CH₃ torsion in nitrosoethane: the A–E splitting

The CH₃ group of nitrosoethane (SMILES CCN=O), with the dihedral O–N–C–C near 125°, turns about its C–C bond. In cm⁻¹, on 2π-periodic functions,

H = −5.99 d²/dφ² + V, V = 950(1 − cos 3φ)/2 + 15(1 − cos 6φ)/2.

V was fitted to MP2/def2-TZVPP energies along a relaxed scan, and F = 5.99 comes from the reduced moment of inertia; the rounded numbers define H.

H mixes the waves exp(imφ) only within a class of m modulo 3. Let E_A and E_E be the lowest levels for m ≡ 0 and m ≡ 1, and bound δ = E_E − E_A. All claims are about this model, not about experiment.

Bounds, including derived ones, are rounded outwards (lower ones down, upper ones up). Widths, ratios and the difference of two Ritz values come from the printed numbers.

With c = cos 3φ, V = 490 − 475c − 15c² ≥ 0. The positive function exp(bc) has local energy Hψ/ψ = V + 53.91(bc − b²(1 − c²)). At b = 2.03 that is 267.8423 − 365.5627c + 207.1577c², least at c = 0.882, so by Barta's inequality both levels are at least 106.56.

In plane waves the diagonal is 5.99m² + 482.5, and m is coupled to m ± 3 by −237.5 and to m ± 6 by −3.75. For E_E keep the 5 waves m = −5, −2, 1, 4, 7, whose diagonal entries are 632.25, 506.46, 488.49, 578.34, 776.01. The lowest eigenvector of this block is about (0.267, 0.564, 0.641, 0.419, 0.156), and gives E_E ≤ 121.7.

Since V ≥ 0 and E_E ≤ 121.7, on the omitted waves H − E_E is at least the diagonal matrix 5.99m² − 121.7, which is 261.66 at m = −8, 477.3 at m = 10, 603.09 at m = −11 and 890.61 at m = 13, and larger beyond. Eliminating them (a Schur complement) therefore takes at most Σₘ H_am H_mb/(5.99m² − 121.7) from the block, as a matrix in a and b. The corners lose 237.5²/261.66 + 3.75²/603.09 = 215.59 at m = −5 and 237.5²/477.3 + 3.75²/890.61 = 118.19 at m = 7; the off-diagonal entries beside them lose 3.40 and 1.87, and the diagonal loses 0.0537 at m = −2 and 0.0295 at m = 4. With 91.4 subtracted from its diagonal, the lowered block has the positive pivots 325.3, 236.6, 153.0, 106.3, 0.33. So E_E ≥ 91.4.

Keeping more waves of least |m| in each class gives (fewer than 3 do not bound δ, and are left out):

waves | E_A | E_E | δ | width/final δ | time
3 | [−827, 171] | ≤ 175.2 | no bound | – | 7 ms
5 | [101.3, 120.0] | [91.4, 121.7] | [−29, 21] | 520000 | 10 ms
7 | [112.30, 113.12] | [112.0, 113.4] | [−1.2, 1.1] | 24000 | 30 ms
9 | [112.616, 112.640] | [112.609, 112.653] | [−0.031, 0.037] | 710 | 40 ms
11 | [112.62274, 112.62312] | [112.62273, 112.62355] | [−0.0004, 0.0009] | 14 | 70 ms
13 | [112.6228173, 112.6228211] | [112.6229123, 112.6229219] | [0.000091, 0.000105] | 0.15 | 90 ms
15 | [112.622817934, 112.622817960] | [112.622913956, 112.622914028] | [9.5996×10⁻⁵, 9.6094×10⁻⁵] | 0.0010 | 100 ms
17 | [112.62281793780, 112.62281793792] | [112.62291396555, 112.62291396592] | [9.602763×10⁻⁵, 9.602812×10⁻⁵] | 5.1×10⁻⁶ | 200 ms

With 3 waves the omitted floor, 149.75 at |m| = 5, is not above the rounded upper bound 175.2, so E_E has no Schur bound. Barta's bound misses E_A by 6.1, or 64000 times δ, and the Schur bound overtakes it with 7 waves. The two levels' brackets separate with 13 waves. The difference of two Ritz values is no bound: with 11 waves it is 0.00043. For nitrosoethane the splitting is 2.8788 to 2.8789 MHz, 1.60×10⁻⁵ of the free rotor's value 5.99 cm⁻¹.

Changing one thing at a time:

change | waves | E_A | δ | lower end/9.602763×10⁻⁵
CD₃ (F = 3.34) | 21 | [84.876, 84.877] | [2.674×10⁻⁷, 2.675×10⁻⁷] | 0.00278
CT₃ (F = 2.45) | 25 | [72.973, 72.974] | [5.533×10⁻⁹, 5.534×10⁻⁹] | 5.76×10⁻⁵
cos 6φ term dropped | 17 | [109.67, 109.68] | [0.000107100, 0.000107101] | 1.12
coefficient 950 lowered to 810 | 15 | [104.13, 104.14] | [0.0003056, 0.0003058] | 3.18
coefficient 950 raised to 1100 | 17 | [121.06, 121.07] | [3.013×10⁻⁵, 3.014×10⁻⁵] | 0.314

Without the term in cos 6φ H is Mathieu's operator with q = 950/53.91 ≈ 17.6220. The deep-well formula 323.46·√(2/π)·q^(3/4)·exp(−4√q) gives 0.0001132, which is 1.06 times the certified 0.000107100.

Gaps and ratios use the printed bounds unless stated. Intermediate decimals and uncertified values are each rounded from full precision. The final splitting is the row with 17 waves.